Closed-form bounds for benzo[a]pyrene in the Hubbard model

The molecule is C₂₀H₁₂, with the SMILES c1ccc2c(c1)cc1ccc3cccc4ccc2c1c34. Its 20 carbons, numbered in that order, have one π orbital each, and the 24 bonds are 1–2–3–4–5–6, 7–8–…–20, 1–6, 4–18, 5–7, 8–19, 11–20 and 15–20. The Hamiltonian is H = −t Σ hᵢⱼ + U Σ nᵢ↑nᵢ↓, where hᵢⱼ = Σσ (c†ᵢσ cⱼσ + h.c.) hops along a bond. Here t = 1 and U = 8, so energies are in units of t.

We bracket E₀, the lowest energy of this finite lattice model with 20 π electrons, from the bond graph and its spectrum. Working figures are rounded, while bounds come from interval arithmetic.

Bounds are rounded outwards (lower ones down, upper ones up), and working figures to the nearest. Gaps and percentages come from the printed bounds.

The graph is bipartite, with the 10 atoms 1, 3, 5, 8, 10, 12, 14, 16, 18 and 20 on one sublattice and 10 on the other, so by Lieb's theorem the ground state has spin 0. Its adjacency matrix A has no zero eigenvalues, and the eigenvalues are ±x, where y = x² solves y¹⁰ − 24y⁹ + 240y⁸ − … + 81 = 0. So x = 2.57475, 2.20457, 1.83064, 1.73205, 1.36493, 1.23110, 1 (twice), 0.80182 and 0.37114. Dropping the repulsion gives E₀ ≥ −2Σx ≥ −28.222.

Langer and Mattis's bound splits H − 40 by spin, into two copies of Tσ + 2Σsᵢ(nᵢσ − ½), where Tσ is one spin's hopping and sᵢ = 2nᵢ,−σ − 1 = ±1 is conserved. With s the diagonal matrix of those signs, each is at least −½tr√(A² + 4 − 2(As + sA)). Changing sign on one sublattice reverses only the last term, so by concavity it can be dropped:
E₀ ≥ 40 − tr√(A² + 4) ≈ 40 − 2(3.2603 + 2.9766 + 2.7113 + 2.6458 + 2.4214 + 2.3485 + 2×2.2361 + 2.1547 + 2.0341) = −10.0498, and the certified bound is E₀ ≥ −10.050.

Counting closed walks avoids the eigenvalues. From tr A² = 48, Jensen's inequality gives E₀ ≥ 40 − 20√(12/5 + 4) ≥ −10.597. The graph has 24 bonds, 36 two-bond paths, 55 three-bond paths, eight three-armed stars and five 6-cycles, so tr A⁴ = 2×24 + 4×36 = 192 and tr A⁶ = 2×24 + 12×36 + 6×55 + 12×8 + 12×5 = 966. The Gauss rule with these moments of y = x² has nodes at the roots of 64y² − 421y + 396, 1.1372 and 5.4409, with weights 14.1316 and 5.8684. It can only overestimate √(y + 4), whose fourth derivative is negative, so E₀ ≥ −10.062, which recovers 98% of the 0.547 that Jensen lost.

For upper bounds, let the two spins fill the negative levels of −A with opposite staggered potentials ±Δ. At Δ = 3.7, with ω = √(x² + Δ²), each eigenvalue ±x contributes −x²/ω to the hopping energy and Δ/ω to the total staggered moment.

x | eigenvalues | ω | x²/ω | Δ/ω
2.57475 | 2 | 4.50770 | 1.47067 | 0.82082
2.20457 | 2 | 4.30699 | 1.12843 | 0.85907
1.83064 | 2 | 4.12810 | 0.81181 | 0.89630
1.73205 | 2 | 4.08534 | 0.73433 | 0.90568
1.36493 | 2 | 3.94373 | 0.47240 | 0.93820
1.23110 | 2 | 3.89944 | 0.38867 | 0.94885
1.00000 | 4 | 3.83275 | 0.26091 | 0.96536
0.80182 | 2 | 3.78588 | 0.16982 | 0.97732
0.37114 | 2 | 3.71857 | 0.03704 | 0.99501

The hopping energy is −11.46998, and the moment per atom is m = 0.927197. Each atom's double occupancy is (1 − mᵢ²)/4, and uneven moments only lower the total, so this spin-density wave's repulsion is at most 40(1 − m²) ≈ 5.61223, and E₀ ≤ −5.857. A self-consistent unrestricted determinant reaches −5.865, with |n↑ − n↓| = 0.94 (1, 2, 3, 6, 7, 9, 10, 12, 13, 14, 16, 17) and 0.91 (4, 5, 8, 11, 15, 18, 19, 20) on the atoms in brackets.

A product of singlets puts the six-electron ground state on the hexagons {1, 2, 3, 4, 5, 6} and {11, 12, 13, 14, 15, 20} (at most −2.0481 each) and the two-electron one on 7–8, 9–10, 16–17 and 18–19 (4 − √20 = −0.4721 each). The other eight bonds average to zero, so E₀ ≤ −5.984.

With the product of singlets, −10.050 ≤ E₀ ≤ −5.984, a gap of 68% of that state's binding energy from separate atoms. Redoing the closed-form constructions at other U, with Δ retuned (to 0, the free determinant, for U ≤ 2), gives:

U | E₀ ≥ | ≤ spin-density wave | ≤ product of singlets | gap to the best of these
0.5 | −25.869 | −25.721 | −21.612 | 0.58%
1 | −23.792 | −23.221 | −19.448 | 2.5%
2 | −20.340 | −18.221 | −15.763 | 12%
4 | −15.448 | −11.001 | −10.651 | 40%
16 | −5.674 | −2.981 | −3.105 | 83%